Exactly solvable pieces for the SU(4) Heisenberg model on the diamond lattice

SU(4) spins, each with four colours, sit on the infinite diamond lattice. Its 3D cell has two sites (A1, A2), and A2(1,0,0) is A2 shifted by (1,0,0) cells. Each cell's four bonds are equivalent, with J = 1: A1–A2, A1–A2(1,0,0), A1–A2(0,1,0), A1–A2(0,0,−1).
H = Σ J Pᵢⱼ counts each bond once, and Pᵢⱼ swaps two sites' colours. Bound the ground-state energy per site, e.

Let p be the mean of ⟨P⟩ over the bonds. There are 2 bonds per site, so e = 2p. An operator inequality on a small piece, averaged over its symmetry copies, constrains p in any state. Minimizing e under such constraints gives a lower bound. A piece's sites are numbered as listed. The sum C of all swaps within a set equals Σ (column − row) over the boxes of its Young diagram, which has at most four rows, and subsets' diagrams combine by the Littlewood–Richardson rule. Diagrams are given by row lengths, in the order of the C terms.

Single bonds allow −1 ≤ p ≤ 1, so e ≥ −2, with the optimum p = −1.

Stars.
(a) On the four-arm star {A1, A2, A2(1,0,0), A2(0,1,0), A2(0,0,−1)}, P₁₂+P₁₃+P₁₄+P₁₅ = C(1…5) − C(2…5) has minimum −3, at [2,1³] [2,1,1] (C = −5, −2), and next −2, for example at [2,2,1] [2,2] (C = −2, 0). Its four bonds give 4p ≥ −3, which the last optimum's −4 violates.
By (a), e = (1/2)(4p) ≥ −3/2, now at p = −3/4.

Trial states give upper bounds.
A group of n sites, antisymmetrized in n colours, has P = −1 inside. Between groups of n and m sites with s colours in common, ⟨P⟩ = s/(nm).
Colour {A1, A2(0,0,−1)} with 1,2 and {A2, A1(0,0,1)} with 3,4, and repeat by (1,0,0), (0,1,2) and (0,1,0). Then p = (2 × (−1) + 6 × 0)/8 = −1/4, so e ≤ −1/2 = −0.5.
Colour {A1, A2, A1(0,0,−1), A2(0,0,−1)} with 1,2,3,4, and repeat by (1,0,0), (0,1,2) and (0,1,0). Then p = (3 × (−1) + 5 × 1/4)/8 = −7/32, so e ≤ −7/16 = −0.4375.
Random colours have e = 1/2, and the first state gains 1 on that.

Each row keeps the pieces above it, except in the last column. Gaps run from the exact fractions above to the −1/2 of the first state, relative to that gain.
pieces added | inequalities kept for these pieces (the strongest for each left side) | e ≥ | gap | e ≥ from these and single bonds
single bonds | 2 | −2.0000 | 150% | −2.0000
stars | 1 | −1.5000 | 100% | −1.5000

So −1.5000 ≤ e ≤ −0.5000.

With unweighted pieces alone, the bound depends on the number of colours as follows:
colours | inequalities that decide | e ≥
2 | 4p ≥ −1 (four-arm star) | −1/2
3 | 4p ≥ −2 (four-arm star) | −1
4 | 4p ≥ −3 (four-arm star) | −3/2
5, 6 or 8 | p ≥ −1 (bond) | −2